Closed-form bounds for a C₂₄H₁₆ hydrocarbon with five hexagons in the Hubbard model

The molecule is C₂₄H₁₆, with the SMILES C=C(c1ccccc1)c1cc2ccc3cccc4ccc(c1)c2c34. Its 24 carbons, numbered in that order, have one π orbital each, and the 28 bonds are 1–2–…–8, 9–10–…–22, 23–24, 2–9, 3–8, 9–22, 11–23, 14–24, 18–24 and 21–23. The Hamiltonian is H = −t Σ hᵢⱼ + U Σ nᵢ↑nᵢ↓, where hᵢⱼ = Σσ (c†ᵢσ cⱼσ + h.c.) hops along a bond. Here t = 1 and U = 2.4, so energies are in units of t.

We bracket E₀, the lowest energy of this finite lattice model with 24 π electrons, from the bond graph and its spectrum. Working figures are rounded, while bounds come from interval arithmetic.

Bounds are rounded outwards (lower ones down, upper ones up), and working figures to the nearest. Gaps and percentages come from the printed bounds.

The graph is bipartite, with the 12 atoms 1, 3, 5, 7, 9, 11, 13, 15, 17, 19, 21 and 24 on one sublattice and 12 on the other, so by Lieb's theorem the ground state has spin 0. Its adjacency matrix A has no zero eigenvalues, and the eigenvalues are ±x, where y = x² solves y¹² − 28y¹¹ + 337y¹⁰ − … + 144 = 0. So x = 2.5523, 2.2606, 2, 1.8019, 1.6497, 1.2470, 1.2214, 1 (twice), 0.9209, 0.5604 and 0.4450. Dropping the repulsion gives E₀ ≥ −2Σx ≥ −33.319.

At half filling the repulsion equals 1.2Σ(nᵢ − 1)². Shared equally among each atom's bonds, it leaves 28 dimers, whose lowest states are singlets at w/2 − √(w²/4 + 4), with w the mean of 2.4/degree over the two ends.

degrees | bonds | w | energy ≥
1 and 3 | 1 | 8/5 | −1.3541
2 and 2 | 8 | 6/5 | −1.4881
2 and 3 | 12 | 1 | −1.5616
3 and 3 | 7 | 4/5 | −1.6397

These add up to −43.4760, worse than dropping the repulsion. Give each atom all of its repulsion and half of each hop. Its d neighbours act as one orbital with hopping √d/2, so that star's lowest energy is 0.6 − √(0.36 + d). With one of degree 1, 14 of degree 2 and nine of degree 3, E₀ ≥ −0.5662 − 14×0.9363 − 9×1.2331 = −24.7723.

Langer and Mattis's bound splits H − 14.4 by spin, into two copies of Tσ + 0.6Σsᵢ(nᵢσ − ½), where Tσ is one spin's hopping and sᵢ = 2nᵢ,−σ − 1 = ±1 is conserved. With s the diagonal matrix of those signs, each is at least −½tr√(A² + 0.36 − 0.6(As + sA)). Changing sign on one sublattice reverses only the last term, so by concavity it can be dropped:
E₀ ≥ 14.4 − tr√(A² + 0.36) ≈ 14.4 − 2(2.6219 + 2.3389 + 2.0881 + 1.8992 + 1.7554 + 1.3838 + 1.3608 + 2×1.1662 + 1.0991 + 0.8210 + 0.7470) = −22.4952, and the certified bound is E₀ ≥ −22.496.

For upper bounds, let the two spins fill the negative levels of −A with opposite staggered potentials ±Δ. At Δ = 0.4, with ω = √(x² + Δ²), each eigenvalue ±x contributes −x²/ω to the hopping energy and Δ/ω to the total staggered moment.

x | eigenvalues | ω | x²/ω | Δ/ω
2.5523 | 2 | 2.5835 | 2.5215 | 0.1548
2.2606 | 2 | 2.2957 | 2.2260 | 0.1742
2.0000 | 2 | 2.0396 | 1.9612 | 0.1961
1.8019 | 2 | 1.8458 | 1.7590 | 0.2167
1.6497 | 2 | 1.6975 | 1.6032 | 0.2356
1.2470 | 2 | 1.3096 | 1.1874 | 0.3054
1.2214 | 2 | 1.2852 | 1.1608 | 0.3112
1.0000 | 4 | 1.0770 | 0.9285 | 0.3714
0.9209 | 2 | 1.0040 | 0.8447 | 0.3984
0.5604 | 2 | 0.6885 | 0.4561 | 0.5810
0.4450 | 2 | 0.5984 | 0.3309 | 0.6684

The hopping energy is −31.8156, and the moment per atom is m = 0.33205. Each atom's double occupancy is (1 − mᵢ²)/4, and uneven moments only lower the total, so this spin-density wave's repulsion is at most 14.4(1 − m²) ≈ 12.8123, and E₀ ≤ −19.003. A self-consistent unrestricted determinant reaches −19.069, with |n↑ − n↓| = 0.65 (1), 0.44 (10, 22), 0.39 (2), 0.38 (12, 13, 15, 17, 19, 20), 0.32 (4, 8, 16), 0.30 (6), 0.29 (9), 0.28 (5, 7), 0.26 (11, 21), 0.25 (3, 14, 18, 23) and 0.23 (24) on the atoms in brackets.

The free determinant Φ can also be mixed with Σ(nᵢ↑ − ½)(nᵢ↓ − ½)Φ. Φ's bond orders pᵢⱼ = (sign A)ᵢⱼ are 0.843 (1–2), 0.376 (2–3), 0.375 (2–9), 0.616 (3–4), 0.677 (4–5), 0.660 (5–6), 0.619 (9–10), 0.604 (10–11), 0.501 (11–12), 0.519 (11–23), 0.777 (12–13), 0.503 (13–14), 0.595 (14–15), 0.523 (14–24), 0.669 (15–16) and 0.539 (23–24) up to symmetry. Before rounding, they have Σp⁴ = 4.305 over all pairs and Σp³ = 6.471 over bonds. By Wick's theorem the new state has norm² v = (24 + 2×4.305)/16 = 2.038, and lies (33.318 + 2×6.471)/(4v) = 5.675 above Φ. This two-state mixture has about −18.918 + 2.8375 − √(2.8375² + 5.76v), and gives E₀ ≤ −20.529.

With the two-state mixture, −22.496 ≤ E₀ ≤ −20.529, a gap of 9.6% of that state's binding energy from separate atoms. Redoing the closed-form constructions at other U, with Δ retuned (to 0, the free determinant, for U ≤ 2), gives:

U | E₀ ≥ | ≤ spin-density wave | ≤ two-state mixture | gap to the best of these
0.5 | −30.493 | −30.318 | −30.406 | 0.29%
1 | −28.002 | −27.318 | −27.657 | 1.2%
2 | −23.879 | −21.318 | −22.506 | 6.1%
4 | −18.090 | −12.829 | −12.857 | 41%
8 | −11.749 | −6.833 | 5.751 | 72%
16 | −6.625 | −3.478 | 42.501 | 90%